Anisotropic chiral Rabi model: lowest level of a sector

A doublet (σz = ±1, σ₊ = σ₋† = |↑⟩⟨↓|) couples to untruncated oscillators a and b. In units of a's quantum,
H = a†a + 0.75b†b + σz + 0.8(aσ₊ + a†σ₋) + 0.4(b†σ₊ + bσ₋).
Enclose the lowest energy E among the states that H connects to |0,0,↑⟩ (no quanta in a, none in b).

Bounds are rounded outwards (lower ones down, upper ones up). Gaps, misses and percentage errors come from the printed numbers.

bσ₋ annihilates |0,0,↑⟩, and a†σ₋ and b†σ₊ alternately generate |0,0,↑⟩, |1,0,↓⟩, |1,1,↑⟩, |2,1,↓⟩, |2,2,↑⟩, …. In this chain d(n) = ⟨n|H|n⟩ and β(n) = ⟨n−1|H|n⟩², counting sites from 0.
|j,j,↑⟩: d(2j) = j + 0.75j + 1 = 1.75j + 1, β(2j) = 0.16j.
|j+1,j,↓⟩: d(2j+1) = (j+1) + 0.75j − 1 = 1.75j, β(2j+1) = 0.64(j+1).
Thus d = 1, 0, 2.75, 1.75, 4.5, 3.5, 6.25, 5.25, … and β = 0, 0.64, 0.16, 1.28, 0.32, 1.92, 0.48, 2.56, ….

For any weight q > 0, a link can lower the energy by at most qψ(n)² + (β/q)ψ(n−1)², by a completed square. So H ≥ diag R, with R(n) = d(n) − q(n) − β(n+1)/q(n+1) and q(0) = 0. The weights q(2j) = j and q(2j+1) = 0.4(j+1) give
R(2j) = 1.75j + 1 − j − 1.6 = 0.75j − 0.6,
R(2j+1) = 1.75j − 0.4(j+1) − 0.16 = 1.35j − 0.56.
So R = −0.6, −0.56, 0.15, 0.79, 0.9, … and E ≥ R(0) = −0.6.

Now keep sites 0 to 4 exact. For the tail, q(2j) = j and q(2j+1) = j+1 give
R(2j) = 1.75j + 1 − j − 0.64 = 0.75j + 0.36,
R(2j+1) = 1.75j − (j+1) − 0.16 = 0.75j − 1.16.
Beyond site 4, R(n) ≥ R(5) = 0.34 ≥ x = −0.491, so there the pivots of H − x, eliminated inwards by p(n) = d(n) − x − β(n+1)/p(n+1), are at least q(n). From q(5) = 3, rounding down:
p(4): 4.991 − 1.92/3 → 4.351
p(3): 2.241 − 0.32/4.351 → 2.167
p(2): 3.241 − 1.28/2.167 → 2.65
p(1): 0.491 − 0.16/2.65 → 0.43
p(0): 1.491 − 0.64/0.43 → 0.002
All are positive, so E ≥ −0.491. The state ψ = (11, −20, 3, −2) has Σψ² = 534 and Σdψ² = 121 + 24.75 + 7 = 152.75, and the links subtract 2(220√0.64 + 60√0.16 + 6√1.28) ≥ 413.57, so ⟨H⟩ ≤ (152.75 − 413.57)/534 ≤ −0.488.

The coupling lowers the level by S = d(1) − E ≈ 0.490. Each row is a separate certificate, whose pivots keep more digits than the worked ones.
last site kept | lower (pivots) | upper (chain cut there) | gap/S | time
1 | −0.57 | −0.44 | 0.27 | 3 ms
2 | −0.4909 | −0.4815 | 0.019 | 4 ms
3 | −0.49038 | −0.48961 | 0.0016 | 3 ms
4 | −0.489945 | −0.489899 | 9.4e-5 | 3 ms
5 | −0.4899336 | −0.4899320 | 3.3e-6 | 3 ms
6 | −0.489932732 | −0.489932662 | 1.4e-7 | 3 ms

The bound −0.6 misses by 22% of S, of which 45% is ⟨R⟩ − R(0) and 55% the dropped squares. Uncertified, ⟨a†a⟩ ≈ 0.786, ⟨b†b⟩ ≈ 0.0222 and ⟨σz⟩ ≈ −0.528.

Second-order perturbation theory about site 1 gives 0 − 0.64/1 − 0.16/2.75 ≈ −0.698, which is too low by 42% of S.

With the couplings scaled by λ, new round weights, and the miss and S taken from each row's upper bound:
λ | bound from the least R | E | its miss/S
0.25 | −0.04625 | [−0.04203, −0.04202] | 10%
0.5 | −0.1850 | [−0.1534, −0.1533] | 21%
1.5 | −0.9750 | [−0.9017, −0.9016] | 8.1%
2 | −1.560 | [−1.364, −1.363] | 14%
3 | −2.600 | [−2.457, −2.456] | 5.9%